Freezing one spin at a time: a lower bound for a truncated tetrahedron in the Hubbard model

The 12 sites have one orbital each, and the 18 bonds are 1–2–…–12, 1–3, 1–10, 2–7, 4–12, 5–12, 6–8 and 9–11. The Hamiltonian is H = −t Σ hᵢⱼ + U Σ nᵢ↑nᵢ↓, where hᵢⱼ = Σσ (c†ᵢσ cⱼσ + h.c.) hops along a bond. Here t = 1 and U = 2, so energies are in units of t.

We bound E₀, the lowest energy of this finite lattice model with 12 electrons, from below using only 12×12 matrices.

Bounds are rounded outwards (lower ones down, upper ones up, after a tiny safety margin that can shift even round values), unless marked “about”. Gaps and percentages come from the printed numbers.

The one-electron levels are −3, −2 (three times), 0 (twice), 1 (three times) and 2 (three times), so 12 free electrons close a shell below a gap of 1.000. Minimizing the one-body part and the interaction separately gives about −18.00. From above, the best determinant found gives −11.999 and a Lanczos vector of spin 0 over 853,776 determinants gives E₀ ≤ −12.697, a correlation energy of 0.698.

Every multiplet has a state with six electrons of each spin. Write H = H↑ + H↓, where H↑ has the up spins' one-body terms and half of the interaction. The down electrons don't move in H↑ (a Falicov–Kimball model), so its minimum is found by freezing them on six sites, raising those by 1, and filling the lowest six levels. H↓ has the same minimum. There are 924 patterns, in 48 symmetry classes, and all were bounded in interval arithmetic in <0.01 s. These are the lowest eight and the highest two. A bond is cut if just one of its ends holds a frozen electron.

frozen on | equivalent patterns | bonds cut | moving electrons there | energy ≥
{1, 2, 4, 5, 8, 11} | 24 | 14 | 2.02 | −6.5055
{1, 2, 4, 5, 9, 11} | 8 | 12 | 2.08 | −6.4669
{1, 2, 3, 5, 8, 11} | 8 | 12 | 2.15 | −6.4419
{1, 3, 4, 5, 7, 9} | 24 | 12 | 2.17 | −6.4193
{1, 4, 5, 6, 7, 9} | 24 | 12 | 2.17 | −6.4193
{1, 2, 3, 4, 6, 9} | 24 | 10 | 2.20 | −6.4074
{1, 2, 4, 6, 7, 9} | 12 | 12 | 2.25 | −6.4072
{1, 2, 4, 5, 6, 8} | 24 | 10 | 2.21 | −6.4032
{2, 3, 4, 5, 6, 7} | 4 | 6 | 2.53 | −6.2307
{3, 4, 5, 6, 8, 9} | 12 | 8 | 2.55 | −6.2098

With {1, 2, 4, 5, 8, 11} frozen, the filled levels are −2.562, −1.732, −1.562, −1.414 and 0.382 (twice), and the next is 1.414. No pattern cuts more than its 14 bonds. Before rounding, the filled levels add up to the table's first energy, so E₀ ≥ 2×(−6.5055) = −13.0110. That closes 94% of the distance from −18.00 to the upper bound and leaves 45% of the correlation energy. A term Σ wᵢ(nᵢ↑ − nᵢ↓) can be moved from one half to the other, but all sites are equivalent and the bound is concave in w, so that gains nothing. For other U and electron numbers N the same steps give:

U | N | a lowest pattern at w = 0 | bonds cut | E₀ ≥ | E₀ ≤ (determinant)
−4 | 12 | {1, 2, 4, 5, 8, 11} | 14 | −33.725 | −30.917
0.5 | 12 | {1, 2, 4, 5, 8, 11} | 14 | −16.566 | −16.499
4 | 12 | {1, 2, 4, 5, 8, 11} | 14 | −9.725 | −6.854
8 | 12 | {1, 2, 4, 5, 8, 11} | 14 | −6.126 | −3.482
16 | 12 | {1, 2, 4, 5, 8, 11} | 14 | −3.365 | −1.747
2 | 6 | {1, 2, 3} | 3 | −13.597 | −12.681
2 | 8 | {2, 5, 6, 9} | 10 | −15.840 | −15.333
2 | 10 | {1, 3, 4, 8, 9} | 9 | −14.923 | −13.999
2 | 14 | {1, 2, 3, 5, 6, 9, 11} | 11 | −9.324 | −8.113
2 | 16 | {1, 2, 3, 5, 6, 9, 10, 11} | 8 | −4.541 | −3.574
2 | 18 | {1, 2, 3, 6, 7, 8, 9, 10, 11} | 3 | 0.943 | 1.501